Quantum bond vibrations in the dication of pentacene, C₂₂H₁₄²⁺

In a Su–Schrieffer–Heeger model without Coulomb terms, 20 π electrons in all, each of spin ½, move on 22 carbon atoms, bonded along 1–2–3–4–5–6–7–8–9–10–11–12–13–14–15–16–17–18–19–20–21–22–1, 4–21, 6–19, 8–17, 10–15. The one-electron matrix h has −t on each of the 26 bonds, and each t is the coordinate of its own untruncated oscillator, with the potential (t − 1)²/κ and the quantum ω. In units of an unstrained bond's hopping, κ = 0.8 and ω = 0.05. Enclose the ground energy E, counted from the free oscillators' zero-point energy.

Bounds are rounded outwards (lower ones down, upper ones up), and both terms of a bond's energy are rounded so as to lower it. The tables' gaps come from the printed numbers.

At t = 1, det(x + h) = (x − 1)²(x + 1)²(x − 2)(x + 2)(x² − x − 1)(x² + x − 1)(x² − x − 3)(x² + x − 3)(x⁴ + 2x³ − 3x² − 4x + 1)(x⁴ − 2x³ − 3x² + 4x + 1). The occupied Hückel levels are −2.496, −2.303, −2.000, −1.618, −1.496, −1.303, −1.220, −1.000, −1.000, −0.618, which before rounding give −30.105. A Lewis structure that doubles 1–22, 2–3, 4–21, 5–6, 7–8, 9–10, 11–12, 13–14, 15–16, 17–18, at t = 1.8, gives E ≤ −10·2.8 = −28.

At any geometry the electrons' energy is at least −tr|X| − 2μ, with X = h − μ, and tr|X| ≤ tr(A + XA⁻¹X)/2 for every matrix A > 0. That is quadratic in the t's, so H lies above a set of softened harmonic oscillators. For μ = 0 and a diagonal A, each atom adds −A/2. A bond gains −ct², with c the mean of 1/A on its two atoms, and its ground energy is −c/(1 − κc) + (ω/2)(√(1 − κc) − 1).
A = 2.3, as in McClelland's bound, gives E ≥ −22·1.15 − 26(0.6667 + 0.0049) = −42.7616. Better, take A = 2.2 on the 14 atoms with two bonds and 2.6 on the eight atoms with three bonds:
six bonds of type 2–2: c = 5/11, 1 − κc = 7/11, energy −0.7143 − 0.0051
16 bonds of type 2–3: c = 60/143, 1 − κc = 95/143, energy −0.6316 − 0.0047
four bonds of type 3–3: c = 5/13, 1 − κc = 9/13, energy −0.5556 − 0.0042
So E ≥ −(14·2.2 + 8·2.6)/2 − 6·0.7194 − 16·0.6363 − 4·0.5598 = −42.5364.

From above, relaxing the bonds to t = 1 + κp, with p the bond order, moves the levels to −3.60, −3.35, −2.93, −2.39, −2.23, −1.94, −1.78, −1.52, −1.41, −0.98, at an elastic cost of 7.077. From the unrounded levels, that determinant gives E ≤ −37.169, and mixing in states with one phonon and one electron–hole pair gives E ≤ −37.222 (60 ms). The unrounded levels' HOMO–LUMO gap goes from 0.398 to 0.651. The tables give upper minus lower bound relative to the upper bound's gain over Hückel, here 7.117. The choice A = |X|, with μ at the Fermi level, makes the inequality exact at one geometry. At the relaxed one its diagonal is 2.03, 2.03, 1.96, 2.32, 1.84, 2.33, 1.82, 2.33, 1.84, 2.32, 1.96, 2.03, 2.03, 1.96, 2.32, 1.84, 2.33, 1.82, 2.33, 1.84, 2.32, 1.96. The first two rows are worked above, and each later bound is a separate certificate with a full matrix A.
A | E ≥ | gap
a number | −42.7616 | 78%
by number of bonds | −42.5364 | 75%
|X| with every t ≈ 1.46 | −37.585 | 5.1%
|X| at the relaxed geometry | −37.428 | 2.9%
optimized (80 ms) | −37.416 | 2.7%

At the relaxed geometry the comparison potential touches the true one and is convex, so for classical nuclei that geometry is the global minimum (to 10⁻⁶ in energy). The optimized A leaves frequencies of 0.42 to 0.81 times ω. Against the determinant it loses 0.247, 4.0% of that in the potential's minimum and 96.0% in zero-point energy, while the phonon admixture gains 0.053. Uncertified:
bonds | Hückel p | relaxed t | mean t in the lower bound
1–2, 12–13 | 0.63 | 1.48 | 1.48
1–22, 2–3, 11–12, 13–14 | 0.68 | 1.56 | 1.56
3–4, 10–11, 14–15, 21–22 | 0.57 | 1.45 | 1.45
4–5, 9–10, 15–16, 20–21 | 0.55 | 1.43 | 1.43
4–21, 10–15 | 0.50 | 1.41 | 1.40
5–6, 8–9, 16–17, 19–20 | 0.61 | 1.50 | 1.49
6–7, 7–8, 17–18, 18–19 | 0.56 | 1.45 | 1.45
6–19, 8–17 | 0.45 | 1.34 | 1.34

one change | range of relaxed t | E ≥, relaxed A | E ≥, optimized A | E ≤ | gap
ω = 0.03 | as above | −37.325 | −37.320 | −37.201 | 1.7%
ω = 0.3 | as above | −38.722 | −38.476 | −37.439 | 14%
ω = 0.5 | as above | −39.757 | −39.230 | −37.578 | 22%
ω = 1 | as above | −42.344 | −40.936 | −37.849 | 40%
κ = 0.1 | 1.05 to 1.07 | −31.023 | −31.023 | −30.995 | 3.1%
κ = 0.2 | 1.09 to 1.14 | −31.940 | −31.939 | −31.886 | 3.0%
κ = 0.3 | 1.13 to 1.21 | −32.855 | −32.854 | −32.775 | 3.0%
κ = 1.2 | 1.49 to 1.86 | unstable | −41.074 | −40.779 | 2.8%
κ = 1.5 | 1.60 to 2.08 | unstable | −43.859 | −43.449 | 3.1%